Consistent marginals for the spin-½ XYZ bond-alternating chain with a field along z

Each cell n ∈ ℤ has spins aₙ and bₙ of length ½ (ħ = 1), and

H = Σₙ [−aˣₙbˣₙ − 0.25 aʸₙbʸₙ − 1.5 aᶻₙbᶻₙ − 0.5 bˣₙaˣₙ₊₁ − 0.125 bʸₙaʸₙ₊₁ − 0.75 bᶻₙaᶻₙ₊₁ − aᶻₙ − bᶻₙ].

Bound the ground-state energy per cell, e, by requiring a cluster's density matrix to look translation invariant.

Gaps and percentages come from the printed, rounded numbers, unless stated otherwise.

On the consecutive sites a₁, b₁, a₂, b₂ (written a₁…b₂), sharing each term equally among its copies gives

K = −(1/2) (aˣ₁bˣ₁ + aˣ₂bˣ₂ + bˣ₁aˣ₂ + aᶻ₁ + aᶻ₂ + bᶻ₁ + bᶻ₂) − (1/8) (aʸ₁bʸ₁ + aʸ₂bʸ₂ + bʸ₁aʸ₂) − (3/4) (aᶻ₁bᶻ₁ + aᶻ₂bᶻ₂ + bᶻ₁aᶻ₂),

whose translates add up to H. The sectors of K begin at −1.58052 for even parity of the number of steps down from all spins up and −0.791 for odd. So e ≥ −1.58052 (bounds are verified and rounded outwards). Averaged over translations, the true state has the same reduced density matrix (marginal) on a₁b₁ and a₂b₂, and minimizing ⟨K⟩ under that condition raises the bound to −1.57810. To see what matters, each row below requires one more operator to have the same mean on all its copies in the cluster. Each was picked for its gain and simplicity, from up to 13 tried at that step.

operator | copies' means in the previous optimal density matrix | e ≥ | part of the full gain so far
aᶻₙ | 0.495, 0.492 | −1.58026 | 11%
bᶻₙ | 0.491, 0.496 | −1.57810 | 100%

The multipliers of these conditions add terms that cancel between translates. Rounded, they give the certificate

K′ = −0.5 aˣ₁bˣ₁ − 0.5 aˣ₂bˣ₂ − 0.125 aʸ₁bʸ₁ − 0.125 aʸ₂bʸ₂ − 0.75 aᶻ₁bᶻ₁ − 0.75 aᶻ₂bᶻ₂ − 0.5 bˣ₁aˣ₂ − 0.125 bʸ₁aʸ₂ − 0.75 bᶻ₁aᶻ₂ + 0.25 aᶻ₁ − 1.25 aᶻ₂ − 1.25 bᶻ₁ + 0.25 bᶻ₂.

The sectors of K′ begin at −1.578161 for even parity and −1.464 for odd. So e ≥ −1.57817. The last row's −1.57810 uses the multipliers before rounding, in a separate certificate.

On a₁…a₃, equal shares give −1.581685, and equal marginals on a₁b₁a₂ and a₂b₂a₃ give −1.577903.

operator | copies' means in the previous optimal density matrix | e ≥ | part of the full gain so far | lost if only this row is dropped (from unrounded values)
bᶻₙaᶻₙ₊₁ | 0.243, 0.247 | −1.578859 | 75% | 0.1%
aᶻₙ | 0.496, 0.493, 0.495 | −1.578289 | 90% | 19%
aʸₙbʸₙ | −0.036, −0.034 | −1.578134 | 94% | 9%
bˣₙaˣₙ₊₁ | 0.012, 0.018 | −1.577916 | 99.7% | 6%

Rounded, the multipliers of these conditions give

K″ = −0.5 aˣ₁bˣ₁ − 0.5 aˣ₂bˣ₂ − 0.36 aʸ₁bʸ₁ + 0.11 aʸ₂bʸ₂ − 0.75 aᶻ₁bᶻ₁ − 0.75 aᶻ₂bᶻ₂ − 0.34 bˣ₁aˣ₂ − 0.16 bˣ₂aˣ₃ − 0.0625 bʸ₁aʸ₂ − 0.0625 bʸ₂aʸ₃ − 0.64 bᶻ₁aᶻ₂ − 0.11 bᶻ₂aᶻ₃ + 0.32 aᶻ₁ − 1.36 aᶻ₂ + 0.04 aᶻ₃ − 0.5 bᶻ₁ − 0.5 bᶻ₂.

The sectors of K″ begin at −1.577977 for even parity and −1.566 for odd. So e ≥ −1.577977. The last row's −1.577916 uses the multipliers before rounding, and the full −1.577903 uses all the conditions, in separate certificates.

Matrix-product states of bond dimension χ give e ≤ −1.577881 (χ = 2) and −1.577884 (χ = 4 to 32). The best product state found has −1.562500, so the correlation energy is about 0.015384. The table's three lower bounds impose no condition, equal means for the terms of H, and equal marginals. The gap from the third to −1.577884 is given relative to the correlation energy.

best cluster tried of each length | states | no condition | terms of H | marginals | gap | time
a₁b₁a₂ | 8 | −1.5853 | −1.5820 | −1.5820 | 27% | 0.03 s
a₁…b₂ | 16 | −1.58052 | −1.57810 | −1.57810 | 1.4% | 0.03 s
a₁…a₃ | 32 | −1.581685 | −1.577904 | −1.577903 | 0.12% | 0.03 s
a₁…b₃ | 64 | −1.5794 | −1.577889 | −1.577889 | 0.033% | 0.04 s
a₁…a₄ | 128 | −1.5805 | −1.577886 | −1.577885 | 0.0065% | 0.1 s

Hence −1.577885 ≤ e ≤ −1.577884. The lower bound comes from the marginals on a₁…a₄, by a separate certificate that is not printed.

uncertified mean | optimum on 4 spins | on 7 | trial state
aˣₙbˣₙ | 0.035 | 0.034 | 0.034
aʸₙbʸₙ | −0.034 | −0.034 | −0.034
aᶻₙbᶻₙ | 0.249 | 0.249 | 0.249
bˣₙaˣₙ₊₁ | 0.015 | 0.014 | 0.014
bʸₙaʸₙ₊₁ | −0.014 | −0.013 | −0.013
bᶻₙaᶻₙ₊₁ | 0.245 | 0.245 | 0.245
aᶻₙ | 0.494 | 0.495 | 0.495
bᶻₙ | 0.494 | 0.495 | 0.495

The optimum has entropy under 0.01 bits on a₁…b₂ but 0.02 on a₁b₁, a drop that no translation-invariant state can have. On a₁…a₄ the drop is 0.012 bits.

With coefficient g on O = aᶻₙ + bᶻₙ, equal marginals within a₁…a₄ and freshly optimized trial states with χ ≤ 16 give:

g | e ≥ | e ≤ | product state | gap | ⟨O⟩ at the optimum | in the trial state
−0.25 | −0.845693 | −0.845683 | −0.812500 | 0.030% | 0.947 | 0.947
−0.5 | −1.086372 | −1.086369 | −1.062500 | 0.013% | 0.973 | 0.973
−1 | −1.577885 | −1.577884 | −1.562500 | 0.0065% | 0.989 | 0.989
−1.5 | −2.073871 | −2.073870 | −2.062500 | 0.0088% | 0.994 | 0.994
−2 | −2.571523 | −2.571522 | −2.562500 | 0.011% | 0.996 | 0.996